Raising a lower bound a few operators at a time: one N–O σ bond and one lone pair of formaldoxime with its N–O bond stretched to 2.95 Å

Formaldoxime (CH₃NO, SMILES C=NO), with its N–O bond stretched from 1.39 to 2.95 Å. We keep 4 electrons in 3 localized RHF/cc-pVDZ orbitals, and freeze the other 20. Filled in the mean field: 1 = sp(O), 2 = σ(N–O). Empty: 3 = σ*(N–O).

Let a_p and b_p remove an up and a down electron from orbital p, and E_pq = a_p†a_q + b_p†b_q. Then H = Σ h_pq E_pq + ½ Σ (pq|rs) (E_pq E_rs − δ_qr E_ps) is defined by these rounded integrals, with h_pq = h_qp and (pq|rs) = (qp|rs) = (rs|pq). Any others are set to zero. That can drop small repulsion integrals. With that and the rounding, this H is only a model of the active space. Energies are in millihartree.
h11 = −2709, h22 = −1734, h33 = −1243, h12 = −41, h13 = 22, h23 = 522
(11|11) = 873, (11|22) = 526, (11|33) = 356, (22|22) = 463, (22|33) = 406, (33|33) = 514
(12|12) = 74, (13|13) = 38, (23|23) = 204
(11|12) = −8, (11|13) = 2, (11|23) = −239, (22|12) = 13, (22|13) = −10, (22|23) = −98, (33|12) = 12, (33|13) = −11, (33|23) = 78
(12|13) = −53, (12|23) = 4, (13|23) = −3

E₀ is the lowest energy of this finite-basis H for N↑ = 2 up and N↓ = 2 down electrons. Write u_p = a_p†a_p and d_p = b_p†b_p for the occupations. ⟨H⟩ is linear in the moments, the expectation values of normal-ordered products, which make up the reduced density matrices (RDMs). As H is real, we can take the state to be real, so that a product and its adjoint have the same moment. We also average every state over exchanging up and down, so that ⟨d1⟩ = ⟨u1⟩ and so on. Minimizing ⟨H⟩ over all values of the moments that meet a chosen set of necessary conditions is a semidefinite program, and gives a lower bound (the variational 2-RDM method, or bootstrap).

The N-representability conditions that we impose are:
- Sum rules: ⟨(N↑ − 2)X⟩ = ⟨(N↓ − 2)X⟩ = 0, where X is 1, a_p†a_q or b_p†b_q.
- Products of occupations have the moments of some probability distribution over determinants. Any other moment has the box bounds ±0.5.
- The square O†O has ⟨O†O⟩ ≥ 0 for every real combination O of the operators in a chosen basis, so that their moment matrix ⟨A†B⟩ is positive semidefinite. It has a block for each way of changing N↑ and N↓, up to exchanging them: a†a (with b†b and 1), a†b, aa, ba, a†a†, a†b†, a and a†. Complete blocks give the P (pair), Q (hole pair) and G (particle–hole) conditions. With only two holes, Q alone would already be exact.

This H is small enough to diagonalize, so we do that first. To make a trial state, we take the main kets of the exact lowest state, and optimize and round their amplitudes. This trial state, which we don't normalize, gives an upper bound. In its kets, pq creates the singlet pair a_p†b_q† + a_q†b_p†, and pp creates a_p†b_p†.
ψ = 100|11 22⟩ − 52|11 33⟩ + 21|11 23⟩ − 2|12 33⟩ − 2|13 22⟩ − |22 33⟩
Its energy is U ≈ −5701.536, and its correlation energy, counted from its first ket, is 108. The orbitals hold 2.00, 1.54 and 0.46 electrons. By the gap we mean U minus the lower bound, and by a gain or loss a rise or fall of the lower bound. We also solve with complete blocks beforehand, and use that bound and E₀ to judge our progress and decide when to stop.

We start with an empty basis. The bound is then −7322.

At each step we look for single operators or small groups that would rule out the current minimizer, and shortlist them, mainly by cheap estimates that use ψ. We try each candidate by solving again, and keep the one that raises the bound most per operator. Those that we show or work through are picked afterwards: the winner, and a sample that favours large gains and violations. Choices are made before rounding, and ties or very near ties are broken arbitrarily. Gains, losses and computed bounds follow from the rounded gaps, so a very small gain or loss shows as zero. Moments, matrix entries, weights and other diagnostics are each rounded from unrounded values, so they can disagree in the last digits, or show as zero when small. Numbers are computed in floating point unless they are called proved. Proved bounds are rounded outwards, and the windows between them come from the printed numbers, as do percentages. By the minimizer we mean the optimal moments, taken near their analytic centre if they aren't unique.

The dual solution is a certificate: it writes ⟨H⟩ as the bound plus nonnegative terms, such as weighted squares. A term's slack is its value in ψ, so the slacks add up to the gap and show where the bound, or ψ, falls short. In a tight certificate, an operator's square can therefore have a large weight only if the operator nearly annihilates ψ. A certificate's split into squares isn't unique, so squares that we quote in different places can come from different splits.

Step 1. The gap is 1620. We try 22 candidates, and show 12.
(a) The minimizer has ⟨a1†b2†b1a2⟩ = −0.5 (0.00 in ψ; coefficient 148 in ⟨H⟩, counting every term with this moment), ⟨a1†b2†b1a3⟩ = 0.5 (0.00 in ψ; coefficient −212 in ⟨H⟩), ⟨d1a2†a3⟩ = 0.5 (0.07 in ψ; coefficient −956 in ⟨H⟩), ⟨u1⟩ = 1, ⟨u2⟩ = 1, ⟨u3⟩ = 0, ⟨u1d2⟩ = 1, ⟨u1d3⟩ = 0 and ⟨a2†a3⟩ = −0.25. For O = a1†b2† − a1†b3† + 0.9 a2†b1†,
⟨O†O⟩ = 1.81[1 − ⟨u1⟩ − ⟨u2⟩ + ⟨u1d2⟩] + [1 − ⟨u1⟩ − ⟨u3⟩ + ⟨u1d3⟩] − 2[⟨d1a2†a3⟩ − ⟨a2†a3⟩] + 1.8⟨a1†b2†b1a2⟩ − 1.8⟨a1†b2†b1a3⟩ = 0.00 + 0.00 − 1.50 − 0.90 − 0.90 = −3.30, against less than 0.01 in ψ.
Adding a1†b2†, a1†b3† and a2†b1† would constrain ⟨d1a2†a3⟩, ⟨a1†b2†b1a3⟩ and ⟨a1†b2†b1a2⟩, whose box-bound terms have slack 121 + 106 + 74 = 301. They gain 602.
(b) For O = a1†b2 + a1†b3,
⟨O†O⟩ = [⟨u2⟩ − ⟨u1d2⟩] + [⟨u3⟩ − ⟨u1d3⟩] + 2[⟨a2†a3⟩ − ⟨d1a2†a3⟩] = 0.00 + 0.00 − 1.50 = −1.50, against less than 0.01 in ψ.
Adding a1†b2 and a1†b3 would constrain ⟨d1a2†a3⟩, whose box-bound term has slack 121. They gain 422.
Gains from other candidates: u3 and b2†b3 → 130; a2†b2 and a3†b3 → 130; a2†b3 and a3†b3 → 391; b3a2, b2a3 and b3a3 → 622; b3a2 and b3a3 → 391; a1†b1†, a1†b3† and a3†b1† → 74; a1†b2† and a1†b3† → 422; a1†b2† and a3†b1† → 106; a2†b1† and a3†b1† → 422; a2†b3† and a3†b2† → 130.
We keep a1†b2 and a1†b3. Since a1†b2 puts an electron into the nearly full sp(O), it nearly annihilates ψ, and its square averages to only 0.0004 there. The new certificate has a1†b2 in the square of a1†b2 + 0.6 a1†b3, with weight 477, and its cross terms with a1†b2 supply −568 of the coefficient −956 of ⟨d1a2†a3⟩ in ⟨H⟩.

Step 2. The gap is 1198. We try 23 candidates, and show 10.
Terms with most slack, taking at most one from each block: 700(0.5 + ⟨d3a2†a3⟩) has 294; 408(0.5 + ⟨a2†b3†b2a3⟩) has 217; 212(0.5 − ⟨a1†b2†b1a3⟩) has 106.
(a) The minimizer has ⟨a1†b1†b2a2⟩ = −0.5 (0.00 in ψ; coefficient 148 in ⟨H⟩), ⟨u1d2⟩ = 1 (0.77 in ψ), ⟨u1⟩ = 1 and ⟨u2⟩ = 1. For O = a1†b2 − a2†b1,
⟨O†O⟩ = [⟨u2⟩ − ⟨u1d2⟩] + [⟨u1⟩ − ⟨u1d2⟩] + 2⟨a1†b1†b2a2⟩ = 0.00 + 0.00 − 1.00 = −1.00, against 0.24 in ψ.
Adding a2†b1 would constrain ⟨a1†b1†b3a2⟩ and ⟨a1†b1†b2a2⟩, whose box-bound terms have slack 106 + 75 = 181. It gains 180.
(b) The minimizer has ⟨a1†b2†b1a3⟩ = 0.5 (0.00 in ψ; coefficient −212 in ⟨H⟩), ⟨u3⟩ = 0, ⟨u1u2⟩ = 1 and ⟨u1u3⟩ = 0. For O = a1†a2 − b1†b3,
⟨O†O⟩ = [⟨u2⟩ − ⟨u1u2⟩] + [⟨u3⟩ − ⟨u1u3⟩] − 2⟨a1†b2†b1a3⟩ = 0.00 + 0.00 − 1.00 = −1.00, against less than 0.01 in ψ.
Adding a1†a2 and b1†b3 would constrain ⟨a1†b2†b1a3⟩, whose box-bound term has slack 106. They gain 106.
Gains from other candidates: a1†b1 → 36; a2†b1 and a2†b3 → 202; a2†b2 → 8; a2†b2, a2†b3 and a3†b3 → 518; b3a2 and b3a3 → 339; b2a3 and b3a3 → 339; a1†b2† and a3†b1† → 106; a2†b3† and a3†b2† → 130.
We keep a2†b1, which moves an electron from sp(O) to σ(N–O) and flips its spin.

In tables, O combines the new operators, and perhaps some already in the basis, so that its square has a negative average at the minimizer.

Step 3. The gap is 1018. We try 22 candidates, and show 9.
The off-diagonal moments that lower the minimizer's energy most, relative to ψ, are ⟨a2†b3†b2a3⟩ = −0.5 (0.03 in ψ; coefficient 408 in ⟨H⟩), ⟨a2†a3⟩ = 0 (0.07 in ψ; coefficient 2088 in ⟨H⟩) and ⟨d2a2†a3⟩ = 0.5 (0.15 in ψ; coefficient −392 in ⟨H⟩).
The minimizer has ⟨d3a2†a3⟩ = −0.5 (−0.08 in ψ; coefficient 312 in ⟨H⟩), ⟨u2d3⟩ = 0 and ⟨u3d3⟩ = 0. For O = b3a2 + b3a3,
⟨O†O⟩ = ⟨u2d3⟩ + ⟨u3d3⟩ + 2⟨d3a2†a3⟩ = 0.00 + 0.00 − 1.00 = −1.00, against 0.07 in ψ.
Adding b3a2 and b3a3 would constrain ⟨d3a2†a3⟩, whose box-bound term has slack 294. They gain 305.
Other candidates:
add | O | ⟨O†O⟩ | in ψ | gain
a1†b1 | a1†b1 − a1†b3 | −1.5 | <0.01 | 78
a2†b2 | a2†b1 − a2†b2 | −1.3 | 0.25 | 12
a2†b2, a2†b3, a3†b3 | a2†b2 + a2†b3 − a3†b3 | −3.0 | 0.01 | 541
a2†b3 | a1†b2 − a2†b3 | −1.0 | 0.18 | 22
b3a2, b2a3, b3a3 | b3a2 + b2a3 + b3a3 | −3.0 | 0.01 | 460
a1†b2†, a3†b1† | a1†b2† − a3†b1† | −1.0 | 0 | 106
a1†b3†, a2†b1† | a1†b3† − a2†b1† | −1.0 | 0 | 106
a2†b3†, a3†b2† | a2†b3† + a3†b2† | −1.0 | 0.13 | 118
We keep a2†b2, a2†b3 and a3†b3. The new certificate has a2†b3 in the square of a2†b3 − 0.39 a3†b3 + 0.36 a2†b2 − 0.08 a1†b3 + …, with weight 467, and its cross terms with a2†b3 supply 332 of the coefficient 2088 of ⟨a2†a3⟩ in ⟨H⟩.

Step 4. The gap is 477. We try 22 candidates, and show 9.
(a) The minimizer has ⟨a1†b3†b1a3⟩ = −0.5 (0.00 in ψ; coefficient 76 in ⟨H⟩), ⟨u3⟩ = 0.52 (0.23 in ψ), ⟨u1⟩ = 0.99 and ⟨u1d3⟩ = 0.51. For O = a1†b3† + a3†b1†,
⟨O†O⟩ = 2[1 − ⟨u1⟩ − ⟨u3⟩ + ⟨u1d3⟩] + 2⟨a1†b3†b1a3⟩ = 0.00 − 1.00 = −1.00, against less than 0.01 in ψ.
Adding a1†b3† and a3†b1† would constrain ⟨a1†b3†b1a3⟩, whose box-bound term has slack 38. They gain 38.
(b) The minimizer has ⟨a1†b2†b1a3⟩ = 0.5 (0.00 in ψ; coefficient −212 in ⟨H⟩), ⟨u2d3⟩ = 0.49 (0.03 in ψ) and ⟨u1d1⟩ = 0.99. For O = a1†b1 + a2†b3,
⟨O†O⟩ = [⟨u1⟩ − ⟨u1d1⟩] + [⟨u3⟩ − ⟨u2d3⟩] − 2⟨a1†b2†b1a3⟩ = 0.00 + 0.03 − 1.00 = −0.97, against 0.20 in ψ.
Adding a1†b1 would constrain ⟨a1†b2†b1a3⟩, ⟨a1†b2†b1a2⟩, ⟨a1†b3†b1a3⟩ and ⟨d1a1†a2⟩, whose box-bound terms have slack 106 + 74 + 38 + 4 = 222. It gains 230.
(c) The minimizer has ⟨u2⟩ = 0.49, ⟨u1u2⟩ = 0.48 and ⟨u1u3⟩ = 0.51. For O = a1†a3 − b1†b2,
⟨O†O⟩ = [⟨u3⟩ − ⟨u1u3⟩] + [⟨u2⟩ − ⟨u1u2⟩] − 2⟨a1†b2†b1a3⟩ = 0.01 + 0.01 − 1.00 = −0.98, against less than 0.01 in ψ.
Adding a1†a3 and b1†b2 would constrain ⟨a1†b2†b1a3⟩, whose box-bound term has slack 106. They gain 102.
Gains from other candidates: a1†a2 and b1†b2 → 71; a1†a3 and b1†b3 → 37; a3†b2 → 204; b2a2 and b3a3 → 161; a1†b3† and a2†b1† → 106; a2†b2† and a3†b3† → 167.
We keep a1†b1, which flips the spin in sp(O). To see why a1†b1 and a2†b1 go together, note that a1†b1|12 33⟩ = −a2†b1|11 33⟩. These kets have amplitudes −2 and −52 in ψ, so they cancel in a1†b1 + 0.038 a2†b1. Its square averages to 0.00011 in ψ, against 0.00059 for a1†b1 alone. The new certificate has a1†b1 in the square of a1†b1 + 0.21 a2†b3 − 0.15 a2†b2 + 0.06 a2†b1 + …, with weight 501, and its cross terms with a1†b1 supply all of the coefficient −212 of ⟨a1†b2†b1a3⟩ in ⟨H⟩.

Step 5. The gap is 247.3. We try 22 candidates, and show 9.
Terms with most slack: 105⟨u1u2d1d2⟩ has 77; 317⟨u1u3d1d3⟩ has 63; 408(0.5 + ⟨a2†b2†b3a3⟩) has 48.
(a) The minimizer has ⟨a1†b1†b3a3⟩ = −0.5 (−0.01 in ψ; coefficient 76 in ⟨H⟩), ⟨a1†b2†b3a3⟩ = 0.5 (0.01 in ψ; coefficient −12 in ⟨H⟩), ⟨u1d3⟩ = 0.50 (0.23 in ψ), ⟨u1⟩ = 0.97, ⟨u3⟩ = 0.51, ⟨u2d3⟩ = 0.50 and ⟨d3a1†a2⟩ = 0.00. For O = a1†b3 − a2†b3 − a3†b1,
⟨O†O⟩ = [⟨u3⟩ − ⟨u1d3⟩] + [⟨u3⟩ − ⟨u2d3⟩] + [⟨u1⟩ − ⟨u1d3⟩] + 2⟨d3a1†a2⟩ + 2⟨a1†b1†b3a3⟩ − 2⟨a1†b2†b3a3⟩ = 0.01 + 0.01 + 0.47 + 0.00 − 1.00 − 1.00 = −1.51, against 0.94 in ψ.
Adding a3†b1 gains 38.8.
(b) The minimizer has ⟨u2⟩ = 0.52 and ⟨a2†b2†b3a3⟩ = −0.5. For O = a2†b3 − a3†b2,
⟨O†O⟩ = [⟨u3⟩ − ⟨u2d3⟩] + [⟨u2⟩ − ⟨u2d3⟩] + 2⟨a2†b2†b3a3⟩ = 0.01 + 0.02 − 1.00 = −0.97, against 0.17 in ψ.
Adding a3†b2 gains 201.8.
Gains from other candidates: a1†a2 and b1†b2 → 8.7; a3†a1 and b1†b3 → 28.0; b2a1 and b3a3 → 4.8; b2a2 and b3a3 → 176.6; a1†b1† and a2†b2† → 16.0; a1†b2†, a2†b1† and a3†b3† → 19.3; a1†b3† and a3†b1† → 13.2.
We keep a3†b2, which moves an electron from σ(N–O) to σ*(N–O) and flips its spin. Note that a2†b3|11 33⟩ = −a3†b2|11 22⟩. These kets have amplitudes −52 and 100 in ψ, so they cancel in a2†b3 − 0.52 a3†b2. Its square averages to 0.0004 in ψ, against 0.20 for a2†b3 alone. The new certificate has a3†b2 in the square of a2†b3 + 0.77 a1†b1 − 0.56 a3†b2 − 0.17 a2†b2 + …, with weight 362, and its cross terms with a3†b2 supply all of the coefficient 408 of ⟨a2†b2†b3a3⟩ in ⟨H⟩.

Step 6. The gap is 45.5. We try 22 candidates, and show 7.
(a) The minimizer has ⟨a1†b1†b3a2⟩ = 0.041 (0.00 in ψ; coefficient −212 in ⟨H⟩), ⟨u3⟩ = 0.274 (0.23 in ψ), ⟨u1⟩ = 0.990, ⟨u2⟩ = 0.735, ⟨u1d1⟩ = 0.988 and ⟨u2d3⟩ = 0.063. For O = a1†b1† − 0.6 a3†b2†,
⟨O†O⟩ = [1 − 2⟨u1⟩ + ⟨u1d1⟩] + 0.36[1 − ⟨u2⟩ − ⟨u3⟩ + ⟨u2d3⟩] − 1.2⟨a1†b1†b3a2⟩ = 0.008 + 0.019 − 0.049 = −0.022, against 0.010 in ψ.
Adding a1†b1† and a3†b2† gains 4.4.
(b) The minimizer has ⟨a1†b1†b3a3⟩ = −0.5 (−0.01 in ψ; coefficient 76 in ⟨H⟩) and ⟨u1d3⟩ = 0.27. For O = a1†b3 − 0.5 a3†b1,
⟨O†O⟩ = [⟨u3⟩ − ⟨u1d3⟩] + 0.25[⟨u1⟩ − ⟨u1d3⟩] + ⟨a1†b1†b3a3⟩ = 0.00 + 0.18 − 0.50 = −0.32, against 0.18 in ψ.
Adding a3†b1 would constrain ⟨a1†b1†b3a3⟩, whose box-bound term has slack 37.4. It gains 36.2.
(c) The minimizer has ⟨u1u3⟩ = 0.26. For O = a1†a3 + 0.5 b3†b1,
⟨O†O⟩ = [⟨u3⟩ − ⟨u1u3⟩] + 0.25[⟨u1⟩ − ⟨u1u3⟩] + ⟨a1†b1†b3a3⟩ = 0.01 + 0.18 − 0.50 = −0.31, against 0.19 in ψ.
Adding a1†a3 and b3†b1 would constrain ⟨a1†b1†b3a3⟩, whose box-bound term has slack 37.4. They gain 28.4.
Gains from other candidates: a3†a1 and b1†b3 → 28.4; b1a1, b2a2 and b3a3 → 29.0; a1†b1† and a2†b3† → 4.4; a1†b1† and a3†b3† → 32.1.
We keep a3†b1, which moves an electron from sp(O) to σ*(N–O) and flips its spin. The new certificate has a3†b1 in the square of a1†b3 − 0.22 a1†b2 + 0.18 a2†b1 − 0.06 a3†b1 + …, with weight 690, and its cross terms with a3†b1 supply all of the coefficient 76 of ⟨a1†b1†b3a3⟩ in ⟨H⟩.

If a square averages to −v at the minimizer, forcing it up to zero should raise the bound by about kv²/2, where k is its stiffness. A new operator often gains more than that, since it allows other squares too. One extra solve gives the stiffness of every square: 1/k = gᵀ(∇²Φ)⁻¹g, where g is the gradient of that average with respect to the independent moments, and Φ = −μ Σ log det is the interior-point solver's barrier, summed over the blocks and scalar inequalities, at the central path's point with μ = gap/200. These estimates can be a poor guide, so we leave them out at steps where box bounds account for much of the gap, and out of a step's table, or its set of worked examples, if that has an estimate far above the gap.

Step 7. The gap is 9.34. We try 22 candidates, and show 8.
(a) The minimizer has ⟨a1†b1†b3a2⟩ = 0.04 (0.00 in ψ; coefficient −212 in ⟨H⟩) and ⟨a1†b1†b2a2⟩ = −0.05 (0.00 in ψ; coefficient 148 in ⟨H⟩). For A = a1†b1†, B = a2†b3† and C = a2†b2†,
⟨A†A⟩ = 1 − 2⟨u1⟩ + ⟨u1d1⟩ = 0.01
⟨A†B⟩ = ⟨a1†b1†b3a2⟩ = 0.042, ⟨B†B⟩ = 1 − ⟨u2⟩ − ⟨u3⟩ + ⟨u2d3⟩ = 0.05
⟨A†C⟩ = ⟨a1†b1†b2a2⟩ = −0.05, ⟨B†C⟩ = −⟨a2†a3⟩ + ⟨d2a2†a3⟩ = 0.08, ⟨C†C⟩ = 1 − 2⟨u2⟩ + ⟨u2d2⟩ = 0.21
So O = A − 0.8B + 0.4C has ⟨O†O⟩ = −0.083, against 0.0018 in ψ.
Adding a1†b1†, a2†b2† and a2†b3† would give the enlarged matrix the lowest eigenvalue −0.047, whose eigenvector's square has stiffness 4200, which suggests a gain of 4.6. They gain 8.33.
(b) The minimizer has ⟨a1†b1†b2a2⟩ = −0.05 (0.00 in ψ; coefficient 148 in ⟨H⟩) and ⟨u2⟩ = 0.741 (0.769 in ψ). For A = b1†b2, B = b1†b3 and C = a2†a1,
⟨A†A⟩ = ⟨u2⟩ − ⟨u1u2⟩ = 0.011
⟨A†B⟩ = ⟨a2†a3⟩ − ⟨u1a2†a3⟩ = 0, ⟨B†B⟩ = ⟨u3⟩ − ⟨u1u3⟩ = 0.011
⟨A†C⟩ = ⟨a1†b1†b2a2⟩ = −0.051, ⟨B†C⟩ = ⟨a1†b1†b3a2⟩ = 0.042, ⟨C†C⟩ = ⟨u1⟩ − ⟨u1u2⟩ = 0.26
So O = A − 0.8B + 0.3C has ⟨O†O⟩ = −0.0093, against 0.023 in ψ.
Adding a2†a1, b1†b2 and b1†b3 would give eigenvalue −0.0052 and stiffness 31000, so we expect 0.42. They gain 0.29.
(c) The minimizer has ⟨a1†b1†b3a2⟩ = 0.042 (0.00 in ψ; coefficient −212 in ⟨H⟩), ⟨u1⟩ = 0.989, ⟨u2⟩ = 0.741, ⟨u3⟩ = 0.270, ⟨u1d1⟩ = 0.986 and ⟨u2d3⟩ = 0.063. For O = a1†b1† − 0.6 a2†b3†,
⟨O†O⟩ = [1 − 2⟨u1⟩ + ⟨u1d1⟩] + 0.36[1 − ⟨u2⟩ − ⟨u3⟩ + ⟨u2d3⟩] − 1.2⟨a1†b1†b3a2⟩ = 0.008 + 0.019 − 0.050 = −0.023, against 0.010 in ψ.
Adding a1†b1† and a2†b3† would give eigenvalue −0.017 and stiffness 9400, so we expect 1.4. They gain 3.79.
Gains from other candidates: a1†a2, a1†a3 and b2†b1 → 0.29; a1†b1† and a2†b2† → 0.47; a1†b1†, a2†b2† and a3†b3† → 7.84; a1†b3† and a3†b1† → 0.05; a2†b1† and a3†b1† → 0.55.
We keep a1†b1†, a2†b2† and a2†b3†.

Step 8. The gap is 1.013. We try 12 candidates, and show 4.
Slack in each block or other part of the certificate, leaving out any that rounds to zero: determinants 0.05, a†b 0.84, a†b† 0.12.
Terms with most slack: the square of a1†b3 + 0.5 a1†b2 − 0.04 a3†b1 + 0.03 a2†b3 + … with weight 976 has 0.81.
(a) The minimizer has ⟨a1†b1†b3a3⟩ = −0.028 (−0.007 in ψ; coefficient 76 in ⟨H⟩), ⟨a1†b1†b2a2⟩ = −0.003 (0.004 in ψ; coefficient 148 in ⟨H⟩), ⟨u2d2⟩ = 0.727 (0.736 in ψ), ⟨u1⟩ = 0.999, ⟨u2⟩ = 0.764, ⟨u3⟩ = 0.237, ⟨u1d1⟩ = 0.998, ⟨u3d3⟩ = 0.20 and ⟨a2†b2†b3a3⟩ = −0.380. For O = a1†b1† + 0.9 a2†b2† + 0.5 a3†b3†,
⟨O†O⟩ = [1 − 2⟨u1⟩ + ⟨u1d1⟩] + 0.81[1 − 2⟨u2⟩ + ⟨u2d2⟩] + 0.25[1 − 2⟨u3⟩ + ⟨u3d3⟩] + 1.8⟨a1†b1†b2a2⟩ + ⟨a1†b1†b3a3⟩ + 0.9⟨a2†b2†b3a3⟩ = 0.000 + 0.161 + 0.182 − 0.005 − 0.028 − 0.342 = −0.032, against 0.0004 in ψ.
Adding a3†b3† would give eigenvalue −0.016 and stiffness 7600, so we expect 1.0. It gains 1.004.
(b) The minimizer has ⟨a1†b1†b2a2⟩ = −0.003 (0.004 in ψ; coefficient 148 in ⟨H⟩) and ⟨a2†b3†b2a3⟩ = 0.026 (0.032 in ψ; coefficient 408 in ⟨H⟩). For A = a1†b1†, B = a2†b3†, C = a3†b2† and D = a2†b2†,
⟨A†A⟩ = 1 − 2⟨u1⟩ + ⟨u1d1⟩ = 0.0004
⟨A†B⟩ = ⟨a1†b1†b3a2⟩ = 0.0001, ⟨B†B⟩ = 1 − ⟨u2⟩ − ⟨u3⟩ + ⟨u2d3⟩ = 0.0368
⟨A†C⟩ = ⟨a1†b1†b3a2⟩ = 0.0001, ⟨B†C⟩ = ⟨a2†b3†b2a3⟩ = 0.0264, ⟨C†C⟩ = 1 − ⟨u2⟩ − ⟨u3⟩ + ⟨u2d3⟩ = 0.0368
⟨A†D⟩ = ⟨a1†b1†b2a2⟩ = −0.0028, ⟨B†D⟩ = −⟨a2†a3⟩ + ⟨d2a2†a3⟩ = 0.0793, ⟨C†D⟩ = −⟨a2†a3⟩ + ⟨d2a2†a3⟩ = 0.0793, ⟨D†D⟩ = 1 − 2⟨u2⟩ + ⟨u2d2⟩ = 0.1978
So O = A − 0.8B − 0.8C + 0.6D has ⟨O†O⟩ = −0.0034, against 0.00014 in ψ.
Adding a3†b2† would give eigenvalue −0.0016 and stiffness 110000, so we expect 0.14. It gains 0.269.
Gains from other candidates: a1†b3† → 0.191; a3†b1† → 0.211.
We keep a3†b3†, which puts a pair into σ*(N–O). Note that a2†b2†|11 33⟩ = a3†b3†|11 22⟩. These kets have amplitudes −52 and 100 in ψ, so they cancel in a2†b2† + 0.52 a3†b3†. Its square averages to 0 in ψ, against 0.20 for a2†b2† alone. The new certificate has a3†b3† in the square of a2†b2† + 0.52 a3†b3† + 0.35 a1†b1† + …, with weight 166, and its cross terms with a3†b3† supply 174 of the coefficient 408 of ⟨a2†b2†b3a3⟩ in ⟨H⟩.

With 13 operators added, the bound is −5701.545 and the gap is 0.009. We stop here, because little is left to gain in this way.

Completing every block, which gives all of P, Q and G, would leave a gap of 0.009. Adding the T1 and T2 conditions as well, ⟨O†O + OO†⟩ ≥ 0 for every cubic O, would leave 0.009.

Call an orbital full if it holds over 1.5 electrons in ψ, empty if under 0.5, and otherwise half-full. This is what the bound loses when a whole class of operators is taken out of the basis, leaving aside the constant and any linear operators:
takes electrons from | puts them into | operators | loss
full | full | 4 | 744
empty | full | 2 | 614
full | empty | 2 | 9.20
empty | empty | 1 | 272.9
– | full, full | 2 | 9.33
– | empty, full | 1 | 1.495
– | empty, empty | 1 | 1.004

A cheaper search takes the candidate with the highest score per operator at each step, without trying the others. Let −v be the lowest eigenvalue that the candidate's block would have at the minimizer, and s the average in ψ of that eigenvector's square. From the same start, each score picks up to 13 operators, and stops sooner if it finds no candidate that fits. These are its picks, and the gap after each:
By the violation v: a1†b1†, a1†b3† and a3†b1† → 1546; a1†b2† → 1018; a2†b2† → 934; a2†b3† → 435; a3†b3† → 305; a3†b2† → 74.1; a2†b1† → 0.009.
By the relative violation v/(v + s): a1†b2† and a1†b3† → 1198; a1†b1† → 1162; a2†b1† → 982; a3†b1† → 944; a2†b3† → 822; a2†b2† → 359; a3†b2† → 217.6; a3†b3† → 0.009.
By their product v²/(v + s): a1†b1†, a1†b3† and a3†b1† → 1546; a1†b2† → 1018; a2†b2† → 934; a2†b3† → 435; a3†b3† → 305; a3†b2† → 74.1; a2†b1† → 0.009.
The search above left 0.009 after 13 operators.

For a proof in whole numbers, we take the conditions that we chose, and leave out operators or split blocks wherever that loses little. We then search for whole numbers near their sum-of-squares certificate for 4⟨H⟩, by lattice reduction and simulated annealing. Each Gram matrix Z below is given by its lower triangle. It is positive semidefinite, since in Gaussian elimination every pivot is positive, and so Σ Z_AB ⟨A†B⟩ ≥ 0.

a1†b3: 3710
a1†b1: −41 2513
a1†b2: 1912 15 1428
a2†b3: 0 953 −1 1420
a3†b3: 45 −152 6 −726 992
a2†b2: −16 −296 23 428 −816 763
a3†b2: 23 −529 18 −501 −1 110 287
a2†b1: 64 137 38 37 18 −39 −31 10
a3†b1: −30 0 −17 1 18 −16 −8 0 1
Pivots: 3710, 2513, 442, 1058, 559, 18, 0.12, 0.42, 0.10

a1†b1†: 2497
a2†b2†: 334 701
a3†b3†: 122 315 143
a2†b3†: −377 −246 −103 133
Pivots: 2497, 656, 1.1, 0.27

Sum rules: (N↑ − 2)(240 a1†a2 − 224 a1†a3 − 2976 a2†a3 + 176 b1†b2 − 50 b1†b3)
Subtract the averages of all these from 4⟨H⟩. For example, these coefficients of 4⟨H⟩ split as follows:
⟨a1†a2⟩: −656 = −64 (a†b) − 592 (sum rules)
⟨a2†a3⟩: 8352 = 4678 (a†b) + 698 (a†b†) + 2976 (sum rules)
⟨u1a2†a3⟩: −2976 = −2976 (sum rules)
⟨d1a2†a3⟩: −3824 = −3824 (a†b)
⟨d2a2†a3⟩: −1568 = −1076 (a†b) − 492 (a†b†)
⟨a2†b3†b2a3⟩: 1632 = 1632 (a†b)
⟨a2†b2†b3a3⟩: 1632 = 1002 (a†b) + 630 (a†b†)
⟨d3a2†a3⟩: 1248 = 1454 (a†b) − 206 (a†b†)
The part of the remainder that has only occupations is −3474 − 19202⟨u1⟩ − 14815⟨u2⟩ − 15647⟨u3⟩ + 3616⟨u1u2⟩ + 2544⟨u1u3⟩ + 3508⟨u1d1⟩ + 5646⟨u1d2⟩ + 6559⟨u1d3⟩ + 1616⟨u2u3⟩ + 1914⟨u2d2⟩ + 4822⟨u2d3⟩ + 2905⟨u3d3⟩.
Its values on determinants, each averaged with its image under the exchange of up and down, are −22807 on u1u2d1d2, −22807 on u1u3d1d3, −22805.5 on u1u2d1d3, −22679 on u2u3d2d3, −22670 on u1u2d2d3 and −22631 on u1u3d2d3.
Every other moment cancels.
So E₀ ≥ −22807/4. The computed bound was −5701.545, so this shorter proof gives up 0.205.

With the trial state, we have proved −5701.750 ≤ E₀ ≤ −5701.535, a window of 0.215, or 0.20% of ψ's correlation energy. Our earlier diagonalization gave E₀ ≈ −5701.545, so the lower bound is off by 0.205 and the upper by 0.010.